Spin-3/2 Ising model on the square lattice of alternating rows, with J₁, J₁′, J₁″ and D

The infinite square lattice of alternating rows consists of the integer points (x, y), of type A for even y and B for odd y, with metric R² = x² + y². Each site has a doubled spin S = ±1 or ±3, and H = Σ J SᵢSⱼ + Σ D Sᵢ², counting each pair once, with couplings labelled by symmetry class.

class | R² | example | pairs per site
1 | 1 | (0,0) to (0,1), A–B | 1
1′ | 1 | (0,0) to (1,0), A–A | 1/2
1″ | 1 | (0,1) to (1,1), B–B | 1/2

Bound the ground-state energy per site, E₀, for (J₁, J₁′, J₁″, D) = (5, −4, 4, 4), (3, 3, −2, 2) and (8, 8, −8, 7).

With spatial averages Q = ⟨S²⟩ and C = ⟨SᵢSⱼ⟩, the energy per site is E = J₁C₁ + (1/2)J₁′C₁′ + (1/2)J₁″C₁″ + (1/2)DQ_A + (1/2)DQ_B. An inequality that holds in every state of a small cluster can be averaged over all the cluster's symmetry images. That makes it a linear constraint on these moments in any configuration, periodic or not. Below, a, b, c, … are the values on a cluster's sites, in order, and brackets give the classes of their pairs. Each step adds a constraint that the last optimum violates, and minimizes E again. The steps were picked from a wider search, with the final certificate known.

For (5, −4, 4, 4), E = 2Q_A + 2Q_B + 5C₁ − 2C₁′ + 2C₁″. Term by term, E ≥ −77 at the moments (Q_A, Q_B, C₁, C₁′, C₁″) = (1, 1, −9, 9, −9).
On the pair a (0,0), b (0,1) [types AB; in class 1], L₁ = ⟨(a+b)²⟩ = Q_A + Q_B + 2C₁ ≥ 0. It was −16 at the last optimum; now linear programming gives E ≥ −45 at (9, 9, −9, 9, −9).
On the square a (0,0), b (1,0), c (0,1), d (1,1) [types AABB; ac, bd in class 1; ab in 1′; cd in 1″; ad, bc in a further class 2, with R² = 2], ⟨(3b+c+3d−a)²⟩ = 10Q_A + 10Q_B + 16C₁ − 6C₁′ + 6C₁″, so L₂ = 5Q_A + 5Q_B + 8C₁ − 3C₁′ + 3C₁″ ≥ 0. It was −36; now E ≥ −45/2 at (9, 9, −9/2, 9, −9).
On the sites of L₂, L₃ = ⟨(2b+c+2d−a)²⟩ = 5Q_A + 5Q_B + 6C₁ − 4C₁′ + 4C₁″ ≥ 0. It was −9; now E ≥ −153/7 at (9, 9, −45/7, 9, −27/7).
On the square a (0,0), b (1,0), c (0,1), d (1,1) [types AABB; ac, bd in 1; ab in 1′; cd in 1″], −ab + ac + bd + cd ≥ −18 in all 4⁴ states, so L₄ = 18 + 2C₁ − C₁′ + C₁″ ≥ 0. It was −54/7; now E ≥ −63/4 at (9/2, 9, −27/4, 9, 9/2).
On (0,0), (1,0) [types AA; in class 1′], ⟨(a−b)²⟩ = 2Q_A − 2C₁′, so L₅ = Q_A − C₁′ ≥ 0. It was −9/2, but (9/2, 9, −27/4, 9/2, 0) still reaches −63/4.
On the sites of L₄, a² + b² + c² + d² − 2ab + 2ac + 2bd + 2cd ≥ −8 in all 4⁴ states, so L₆ = 4 + Q_A + Q_B + 2C₁ − C₁′ + C₁″ ≥ 0. It was −1/2; now E ≥ −15 at (5, 9, −7, 5, 1).
On the sites of L₄, 3a² + 3b² + 3c² + 3d² − 2ab + 6ac + 6bd + 2cd ≥ 0 in all 4⁴ states, so L₇ = 3Q_A + 3Q_B + 6C₁ − C₁′ + C₁″ ≥ 0. It was −4; now E ≥ −14 at (5, 9, −6, 5, −1).
The certificate is E + 14 = (1/2)L₄ + (5/4)L₆ + (1/4)L₇, in which no term is negative. From above, a search of periodic cells suggests S = +3 where 2x + y ≡ 1 mod 4; S = +1 for 3; otherwise S = −3 (4-site cell). Per cell SᵢSⱼ sums to −24 over 4, 18 over 2 and 6 over 2 pairs, and the moments are (9, 5, −6, 9, 3), so E₀ = −14.
Relative to the ordering energy (a uniformly random configuration’s energy minus this one’s), 20 + 14 = 34, the gap went 185%, 91%, 25%, 23%, 5.1%, 5.1%, 2.9%, 0, and dropping one constraint reopens it to 5.9% (L₄), 4.2% (L₆) or 2.9% (L₇). The simpler choice of S = +3 on type A and S = −3 on type B has moments (9, 9, −9, 9, 9), so the certificate's nonzero term is L₆ = 4, and it lies (5/4)·4 = 5 above the lower bound.

For (3, 3, −2, 2), E = Q_A + Q_B + 3C₁ + (3/2)C₁′ − C₁″. With L₁ to L₇, E ≥ −63/2 at (9, 9, −9, −9, 9).
On the sites of L₂, ⟨(a+3b−c+3d)²⟩ = 10Q_A + 10Q_B + 16C₁ + 6C₁′ − 6C₁″, so L₈ = 5Q_A + 5Q_B + 8C₁ + 3C₁′ − 3C₁″ ≥ 0. It was −36; now E ≥ −39/2 at (9, 9, −9, −9, −3).
On the sites of L₄, ab + ac + bd − cd ≥ −18 in all 4⁴ states, so L₉ = 18 + 2C₁ + C₁′ − C₁″ ≥ 0. It was −6; now E ≥ −63/4 at (9/2, 9, −27/4, −9, −9/2).
On the sites of L₅, ⟨(a+b)²⟩ = 2Q_A + 2C₁′, so L₁₀ = Q_A + C₁′ ≥ 0. It was −9/2, but (9, 9/2, −27/4, −9, −9/2) still reaches −63/4.
On the sites of L₁, a² + 3b² + 4ab ≥ 0 in all 4² states, so L₁₁ = Q_A + 3Q_B + 4C₁ ≥ 0. It was −9/2; now E ≥ −207/14 at (9, 27/7, −36/7, −9, −9/7).
On the sites of L₄, a² + b² + c² + d² + 2ab + 2ac + 2bd − 2cd ≥ −8 in all 4⁴ states, so L₁₂ = 4 + Q_A + Q_B + 2C₁ + C₁′ − C₁″ ≥ 0. It was −8/7; now E ≥ −29/2 at (7, 7, −7, −7, −3).
The certificate is E + 29/2 = (3/4)L₉ + (1/2)L₁₀ + (1/4)L₁₁ + (1/4)L₁₂. Take S = +3 at (0,0); S = +1 at (1,1); otherwise S = −3, with periods (2,0), (0,2) (4-site cell). Per cell SᵢSⱼ sums to −24 over 4, −18 over 2 and −6 over 2 pairs, and the moments are (9, 5, −6, −9, −3), so E₀ = −29/2.
Relative to the ordering energy, 10 + 29/2 = 49/2, the gap went 69%, 20%, 5.1%, 5.1%, 1.2%, 0, and dropping one constraint reopens it to 12% (L₉), 4.1% (L₁₀), 4.1% (L₁₁) or 1.2% (L₁₂). The simpler choice of S = +3 on type A and S = −3 on type B has moments (9, 9, −9, 9, 9), so the certificate's nonzero terms are L₁₀ = 18 and L₁₂ = 4, and it lies (1/2)·18 + (1/4)·4 = 10 above the lower bound.

For (8, 8, −8, 7), E = (7/2)Q_A + (7/2)Q_B + 8C₁ + 4C₁′ − 4C₁″. With L₁ to L₁₂, E ≥ −23 at (5, 9, −7, −5, −1).
The certificate is E + 23 = (1/2)L₉ + (7/2)L₁₂. Take S = −3 where 2x + y ≡ 0 mod 4; S = −1 for 2; otherwise S = +3 (4-site cell). Per cell SᵢSⱼ sums to −24 over 4, 6 over 2 and 18 over 2 pairs, and the moments are (5, 9, −6, 3, 9), so E₀ = −23.
Relative to the ordering energy, 35 + 23 = 58, dropping one constraint reopens the gap to 3.4% (L₉) or 19% (L₁₂). In this structure (0,2) and its periodic copies can each change at no cost, and no two share a term, so the residual entropy is at least (1/4) ln 2 per site.

The searches whose results were kept took 0.2 s.